30 free fermions in a floor plan of ten rectangles

· · · A B
C D E F G
H I · · ·
J · · · ·

The lettered columns are 1, 2, 2, 2 and 3 wide, and the rows, from the top, 3, 2, 2 and 3 high. Spinless fermions fill the lowest 30 levels λₙ of the continuum −∇² in their union, which has hard walls. Bound each level and the total energy. How sharp is Yang's inequality?

Bounds are rounded outwards (lower ones down, upper ones up). Gaps and percentages come from the printed bounds.

With area 44, the Li–Yau bound on the sum is 2π×30²/44 ≥ 128.5. Cutting the region into rectangles, and freeing each side that isn't entirely wall, lowers every level. A rectangle's levels are π² times the sum of (half-waves/length)² along x and y:

piece | size | hard on | levels/π²
ABFG | 5×5 | right, bottom, top | (1/10)² + (1/5)² = 1/20; (3/10)² + (1/5)² = 13/100; (1/10)² + (2/5)² = 17/100; (3/10)² + (2/5)² = 1/4; (1/2)² + (1/5)² = 29/100; (1/10)² + (3/5)² = 37/100; (1/2)² + (2/5)² = 41/100; (3/10)² + (3/5)² = 9/20; (7/10)² + (1/5)² = 53/100; (1/2)² + (3/5)² = 61/100; (1/10)² + (4/5)² = 13/20; (7/10)² + (2/5)² = 13/20; (3/10)² + (4/5)² = 73/100; (7/10)² + (3/5)² = 17/20; (9/10)² + (1/5)² = 17/20; (1/2)² + (4/5)² = 89/100; (9/10)² + (2/5)² = 97/100; (1/10)² + 1 = 101/100; too high: (3/10)² + 1 = 109/100
CDHI | 3×4 | left, top | (1/6)² + (1/8)² = 25/576; (1/6)² + (3/8)² = 97/576; (1/2)² + (1/8)² = 17/64; (1/2)² + (3/8)² = 25/64; (1/6)² + (5/8)² = 241/576; (1/2)² + (5/8)² = 41/64; (5/6)² + (1/8)² = 409/576; (1/6)² + (7/8)² = 457/576; (5/6)² + (3/8)² = 481/576; too high: (1/2)² + (7/8)² = 65/64
E | 2×2 | bottom, top | 0 + (1/2)² = 1/4; (1/2)² + (1/2)² = 1/2; 0 + 1 = 1; too high: (1/2)² + 1 = 5/4
J | 1×3 | left, right, bottom | too high: 1 + (1/6)² = 37/36

Hard partitions raise every level:

piece | size | levels/π²
ABFG | 5×5 | (1/5)² + (1/5)² = 2/25; (1/5)² + (2/5)² = 1/5; (2/5)² + (1/5)² = 1/5; (2/5)² + (2/5)² = 8/25; (1/5)² + (3/5)² = 2/5; (3/5)² + (1/5)² = 2/5; (2/5)² + (3/5)² = 13/25; (3/5)² + (2/5)² = 13/25; (1/5)² + (4/5)² = 17/25; (4/5)² + (1/5)² = 17/25; (3/5)² + (3/5)² = 18/25; (2/5)² + (4/5)² = 4/5; (4/5)² + (2/5)² = 4/5; (3/5)² + (4/5)² = 1; (4/5)² + (3/5)² = 1; (1/5)² + 1 = 26/25; 1 + (1/5)² = 26/25; (2/5)² + 1 = 29/25; 1 + (2/5)² = 29/25; too high: (4/5)² + (4/5)² = 32/25
CDHI | 3×4 | (1/3)² + (1/4)² = 25/144; (1/3)² + (1/2)² = 13/36; (2/3)² + (1/4)² = 73/144; (1/3)² + (3/4)² = 97/144; (2/3)² + (1/2)² = 25/36; (2/3)² + (3/4)² = 145/144; 1 + (1/4)² = 17/16; (1/3)² + 1 = 10/9; 1 + (1/2)² = 5/4; too high: (2/3)² + 1 = 13/9
E | 2×2 | (1/2)² + (1/2)² = 1/2; (1/2)² + 1 = 5/4; 1 + (1/2)² = 5/4; too high: 1 + 1 = 2
J | 1×3 | 1 + (1/3)² = 10/9; too high: 1 + (2/3)² = 13/9

Crouzeix–Raviart levels μₙ on triangles of diameter at most h give 1/λₙ ≤ 1/μₙ + (0.1893h)² (Liu). This proves λ₃₄ ≥ 12.2, which lets the Lehmann–Goerisch method turn 33 piecewise polynomial Ritz functions into lower bounds. Level by level, there are four lower bounds and two upper ones:

n | ≥ cut | ≥ enclosing 10×10 box | ≥ Liu | ≥ Lehmann | ≤ Ritz | ≤ partitioned
1 | 0.42 | 0.19 | 0.77 | 0.7734 | 0.7735 | 0.79
2 | 0.49 | 0.49 | 1.54 | 1.5529 | 1.5530 | 1.72
3 | 1.28 | 0.49 | 1.82 | 1.8390 | 1.8391 | 1.98
4 | 1.66 | 0.78 | 1.96 | 1.9732 | 1.9733 | 1.98
5 | 1.67 | 0.98 | 2.69 | 2.7184 | 2.7185 | 3.16
6 | 2.46 | 0.98 | 3.04 | 3.0721 | 3.0722 | 3.57
7 | 2.46 | 1.28 | 3.48 | 3.5058 | 3.5059 | 3.95
8 | 2.62 | 1.28 | 3.85 | 3.8791 | 3.8792 | 3.95
9 | 2.86 | 1.67 | 3.91 | 3.9411 | 3.9412 | 4.94
10 | 3.65 | 1.67 | 4.35 | 4.3929 | 4.3930 | 5.01
11 | 3.85 | 1.77 | 4.96 | 5.0192 | 5.0193 | 5.14
12 | 4.04 | 1.97 | 5.06 | 5.1176 | 5.1177 | 5.14
13 | 4.12 | 1.97 | 5.66 | 5.7360 | 5.7362 | 6.65
14 | 4.44 | 2.46 | 6.32 | 6.4128 | 6.4129 | 6.72
15 | 4.93 | 2.46 | 6.53 | 6.6143 | 6.6144 | 6.72
16 | 5.23 | 2.56 | 6.61 | 6.6867 | 6.6868 | 6.86
17 | 6.02 | 2.56 | 6.81 | 6.8979 | 6.8980 | 7.11
18 | 6.32 | 2.86 | 7.23 | 7.3312 | 7.3313 | 7.90
19 | 6.41 | 2.86 | 7.68 | 7.8107 | 7.8109 | 7.90
20 | 6.41 | 3.15 | 7.89 | 8.0136 | 8.0139 | 9.87
21 | 7.00 | 3.35 | 8.75 | 8.9409 | 8.9412 | 9.87
22 | 7.20 | 3.35 | 9.06 | 9.2371 | 9.2375 | 9.94
23 | 7.83 | 3.65 | 9.37 | 9.5710 | 9.5716 | 10.27
24 | 8.24 | 3.65 | 9.75 | 9.9422 | 9.9431 | 10.27
25 | 8.38 | 3.94 | 10.05 | 10.2344 | 10.2365 | 10.49
26 | 8.38 | 3.94 | 10.17 | 10.3734 | 10.3748 | 10.97
27 | 8.78 | 4.04 | 10.26 | 10.4618 | 10.4628 | 10.97
28 | 9.57 | 4.04 | 10.49 | 10.6979 | 10.6996 | 11.45
29 | 9.86 | 4.44 | 10.70 | 10.9480 | 10.9495 | 11.45
30 | 9.96 | 4.44 | 10.91 | 11.1334 | 11.1363 | 12.34

Below, bracketing sums the cut and partitioned columns, and the finer Liu row and the last row sum theirs. The other rows are separate runs. Rows with a polynomial degree use Lehmann–Goerisch and Ritz, on meshes that are plain or graded towards the re-entrant corners. Liu's totals are compared with the last upper bound.

method | size | total ≥ | total ≤ | gap/upper | time
bracketing | 4 and 4 pieces | 156 | 210 | 26% | –
Liu, h = 0.75 | 602 edges | 156.2 | – | 20% | 0.1 s
Liu, h = 0.19 | 10040 edges | 191.6 | – | 1.7% | 2.6 s
degree 2 | 179 functions | no bound, as Ritz value 33 is 13.51 | 207.4 | – | 20 ms
degree 3 | 427 functions | 181 | 197 | 8.1% | 70 ms
degree 3, graded | 751 functions | 185 | 196 | 5.6% | 0.1 s
degree 5, graded | 3081 functions | 194.828 | 194.844 | 0.0082% | 0.5 s

In the plane, Yang's second inequality limits each level to three times the mean of those before it. For n = 2 to 30, the Ritz values make that at most 2.33, 3.49, 4.17, 4.61, 5.32, 5.97, 6.62, 7.25, 7.76, 8.30, 8.91, 9.45, 10.1, 10.8, 11.4, 11.9, 12.4, 13.0, 13.5, 14.0, 14.7, 15.3, 15.8, 16.4, 17.0, 17.5, 18.1, 18.6, 19.1. It comes closest at n = 2, where Lehmann's bound is 67% of the limit.